Weighted clusters for the spin-1/2 Heisenberg model in a field on the trillium lattice, h = 1.5

Spins 1/2 sit on the infinite trillium lattice (a chiral cubic net with three triangles at each site). Its 3D cell has four sites (A1 to A4), and A2(0,0,−1) is A2 shifted by (0,0,−1) cells. Each cell's twelve bonds are equivalent, with J = 1: A1–A2, A1–A2(0,0,−1), A1–A3, A1–A3(0,1,0), A1–A4, A1–A4(1,0,0), A2–A3, A2–A3(1,0,0), A2–A4(1,0,1), A2–A4(1,−1,1), A3–A4(0,−1,0), A3–A4(0,−1,1).
H = Σ J Sᵢ·Sⱼ − h Σ Sᶻᵢ counts each bond once, with h = 1.5 and ħ = 1. Bound the ground-state energy per site, e.

Bounds are rounded outwards (lower ones down, upper ones up), and a tiny safety margin can shift even round values. Unless stated otherwise, gaps and percentages come from the printed numbers.

Let c be the mean of ⟨S·S⟩ over the bonds and m that of ⟨Sᶻ⟩ over the sites. Then e = 3c − 1.5 m. Let each bond take the field 0.25 |J| from each end. One bond splits by its total Sᶻ, with levels −0.75, 0.25, 0, 0.5. Term by term, e ≥ −3 × 0.75 = −2.2500.

Any state bounds e from above. These repeat a unit along the given cell vectors, perhaps with commuting or disjoint gates on top, so that interval arithmetic can evaluate them on the infinite lattice.
optimized unit | repeated by | e ≤
twelve unentangled spins | (1,0,0) (0,1,0) (0,0,3) | −0.5 + 10⁻⁶
twelve spins with 36 commuting gates exp(−iθSᶻSᶻ), one a bond, in local axes | (1,0,0) (0,1,0) (0,0,3) | −0.6533
one 12-site cluster | (1,0,0) (0,1,0) (0,0,3) | −0.5875
one 12-site cluster joined by three 4-site gates | (1,0,0) (0,1,0) (0,0,3) | −0.6436

For Anderson's cluster bound, spread one cell's total couplings, 12 for c and −6 for m, over the matching terms in a cluster, to make an operator W. Averaged over its symmetry copies, ⟨W⟩ = 4e in the ground state, so e ≥ λ/4 for its lowest eigenvalue λ. The weights can be tuned, and other terms added with weights that cancel over equivalent places, since neither changes that average. These are six of 50 clusters tried with tuned weights, each the best trade-off of bound and simplicity in its size range, except V, picked as a weaker contrast:
I, A1 with four of its six neighbours: A1, A2(0,0,−1), A4(1,0,0), A2, A3
II, A1 with its six neighbours: A1, A2, A3, A4, A2(0,0,−1), A3(0,1,0), A4(1,0,0)
III, A1 with its six neighbours and two further sites: A1, A2(0,0,−1), A4(1,0,0), A2, A3, A3(0,1,0), A4, A2(−1,0,−1), A3(0,0,−1)
IV, a triangle with eight of its twelve neighbours and one further site: A1, A2, A3, A1(0,−1,0), A3(0,1,0), A4, A4(0,−1,0), A2(−1,0,−1), A2(−1,0,0), A2(0,0,−1), A4(1,0,0), A4(0,−1,1)
V, a triangle with six of its twelve neighbours and three further sites: A1, A2, A3, A4, A4(1,0,0), A4(0,−1,0), A4(1,0,1), A4(0,−1,1), A4(1,−1,1), A1(0,−1,1), A2(−1,0,−1), A3(1,1,0)
VI, a pentagon with nine of its 15 neighbours: A1, A3, A2(−1,0,0), A1(−1,0,0), A4, A4(0,−1,1), A3(0,1,0), A2(−1,0,−1), A4(0,−1,0), A4(0,0,1), A2, A3(−1,0,0), A1(0,−1,0), A1(−1,0,1)

The table has certified lower bounds on e, with the number of free weights in brackets. The gap is from a row's best bound to the best trial state's energy, relative to that energy's magnitude, 0.6533.
cluster | sites | bonds | equal weights | tuned weights | added pair terms | added three-site terms | gap | seconds
I | 5 | 6 | −0.9501 | −0.8633 (4) | −0.8616 (8) | −0.8607 (10) | 32% | 0.2
II | 7 | 9 | −0.9524 | −0.7969 (2) | −0.7968 (4) | −0.7854 (5) | 20% | 0.5
III | 9 | 12 | −1.0311 | −0.7951 (19) | −0.7770 (79) | not run | 19% | 2
IV | 12 | 17 | −0.9794 | −0.7710 (14) | −0.7561 (66) | not run | 16% | 9
V | 12 | 15 | −1.1336 | −0.9090 (4) | −0.8906 (14) | −0.8715 (35) | 33% | 9
VI | 14 | 23 | −0.9076 | −0.7619 (18) | −0.7469 (96) | not run | 14% | 58
On VI, tuned weights close 57% of the gap from −0.9076 and added pair terms 5.9%. The 9 sites of III beat the 12 of V by 0.0945.

Number the sites of IV from 1 to 12. Each row's terms share its weight evenly.
for | terms | equal weight | mean in a ground state of that W | tuned weight
c | 1–2, 2–3 | 24/17 | −0.285 | 2.268
c | 1–3 | 12/17 | 0.060 | 1.775
c | 1–5, 3–4 | 24/17 | −0.346 | 1.627
c | 1–6, 3–7 | 24/17 | −0.221 | 1.637
c | 1–10, 3–9 | 24/17 | −0.382 | 1.592
c | 1–11, 3–12 | 24/17 | −0.382 | 1.592
c | 4–7, 5–6 | 24/17 | 0.087 | 0.725
c | 6–8, 7–8 | 24/17 | −0.463 | 0.11
c | 9–12, 10–11 | 24/17 | 0.250 | 0.674
m | 1, 3 | −1 | −0.287 | −3.605
m | 2 | −0.5 | 0.447 | −0.414
m | 4, 5 | −1 | 0.438 | −0.488
m | 6, 7 | −1 | 0.274 | −0.523
m | 8 | −0.5 | −0.059 | −0.05
m | 9, 10 | −1 | 0.441 | −0.46
m | 11, 12 | −1 | 0.441 | −0.46
Equal weights let c be −0.463 on 6–8 but 0.250 on the equivalent 9–12. Tuning gives these two terms the weights 0.055 and 0.34, and both means become −0.175 in a mixture of the tuned W's lowest states. For total Sᶻ = 1, 2, 3, 4, 5, W's lowest levels are −3.0839, −3.0838, −3.0840, −3.0348, −2.4378, and no other sector goes below the least of them. With these rounded weights, interval Cholesky factorization proves W ≥ −3.0841, so e ≥ −0.7711. The table's −0.7710 comes from a separate certificate, with the weights tuned to seven decimals.

That optimum still tells apart operators that the lattice makes equivalent. Added terms equalize the sets (a), (b) and (c) in turn, each the best of up to four tried, using 20 of the 52 further free weights.
set | added terms | mean just before its turn | weight
(a) | SˣSˣ + SʸSʸ on 1–7, 3–6 | 0.039 | 0.125
(a) | SˣSˣ + SʸSʸ on 1–8, 3–8 | 0.031 | 0.101
(a) | SˣSˣ + SʸSʸ on 1–9, 3–10 | 0.058 | −0.149
(a) | SˣSˣ + SʸSʸ on 2–4, 2–5 | 0.007 | 0.11
(a) | SˣSˣ + SʸSʸ on 2–11, 2–12 | 0.033 | 0.042
(a) | SˣSˣ + SʸSʸ on 4–10, 5–9 | −0.074 | −0.209
(a) | SˣSˣ + SʸSʸ on 4–12, 5–11 | 0.080 | 0.069
(a) | SˣSˣ + SʸSʸ on 6–9, 7–10 | −0.034 | −0.226
(a) | SˣSˣ + SʸSʸ on 6–10, 7–9 | 0.069 | 0.137
(b) | Sᶻ₁Sᶻ₇, Sᶻ₃Sᶻ₆ | 0.057 | −0.171
(b) | Sᶻ₁Sᶻ₈, Sᶻ₃Sᶻ₈ | 0.047 | 0.035
(b) | Sᶻ₁Sᶻ₉, Sᶻ₃Sᶻ₁₀ | 0.059 | 0.079
(b) | Sᶻ₂Sᶻ₅, Sᶻ₂Sᶻ₄ | 0.046 | 0.023
(b) | Sᶻ₂Sᶻ₁₁, Sᶻ₂Sᶻ₁₂ | 0.048 | 0.026
(b) | Sᶻ₄Sᶻ₁₀, Sᶻ₅Sᶻ₉ | −0.011 | −0.191
(b) | Sᶻ₄Sᶻ₁₂, Sᶻ₅Sᶻ₁₁ | 0.091 | 0.215
(b) | Sᶻ₆Sᶻ₉, Sᶻ₇Sᶻ₁₀ | 0.004 | −0.25
(b) | Sᶻ₇Sᶻ₉, Sᶻ₆Sᶻ₁₀ | 0.097 | 0.234
(c) | Sᶻ₃Sᶻ₅, Sᶻ₁Sᶻ₄ | 0.062 | −0.183
(c) | Sᶻ₂Sᶻ₉, Sᶻ₂Sᶻ₁₀ | 0.076 | 0.166
(c) | Sᶻ₆Sᶻ₇ | 0.038 | −0.151
(c) | Sᶻ₆Sᶻ₁₁, Sᶻ₇Sᶻ₁₂ | 0.091 | 0.204
(c) | Sᶻ₈Sᶻ₉, Sᶻ₈Sᶻ₁₀ | 0.044 | −0.036
The 16 earlier weights are now 2.311, 1.737, 1.629, 1.714, 1.601, 1.566, 0.726, 0.086, 0.63, −3.521, −0.508, −0.51, −0.513, −0.032, −0.413, −0.503. With this rounding, W ≥ −3.0487, so e ≥ −0.7622, a gain of 0.0089. With unrounded weights, the three steps bring 31%, 51% and 18% of the gain. The table's −0.7561 comes from a separate certificate, with all 66 free weights tuned to seven decimals.

The best lower bound is the table's entry for VI with added pair terms, whose certificate isn't printed. So −0.7469 ≤ e ≤ −0.6533, which is 0.1533 to 0.2469 below the unentangled state's −0.5. Diagonalizing 16 sites with periods (1,0,1) (1,0,−1) (0,2,0) gives an uncertified −0.6507, which the upper bound rules out for the infinite lattice.
uncertified mean | optimum of cluster VI | best trial state | difference × coefficient in e
c | −0.1764 | −0.1357 | 0.1221
m | 0.1451 | 0.1642 | −0.0287
The last column adds up to 0.0934, which differs from cluster VI's gap of 0.0936 owing to rounding.

Retuning cluster IV, without added terms, at other values of h gives these bounds, beside its uncertified means:
h | e ≥ | c | m
0 | −0.6420 | −0.21 | −0.0003
0.5 | −0.6581 | −0.21 | 0.06
1 | −0.7005 | −0.20 | 0.11
2 | −0.8593 | −0.16 | 0.19
2.5 | −0.9622 | −0.14 | 0.22
3.5 | −1.2062 | −0.08 | 0.27
Used as a trial state at another h, the original ground state has energy e + (−m)(h − 1.5), which can't be below that row's bound. Since e ≤ −0.6533, h = 3.5 gives m ≤ (−1.2062 + 0.6533)/(−2) ≤ 0.277 and h = 0 gives m ≥ (−0.6420 + 0.6533)/1.5 ≥ 0.007.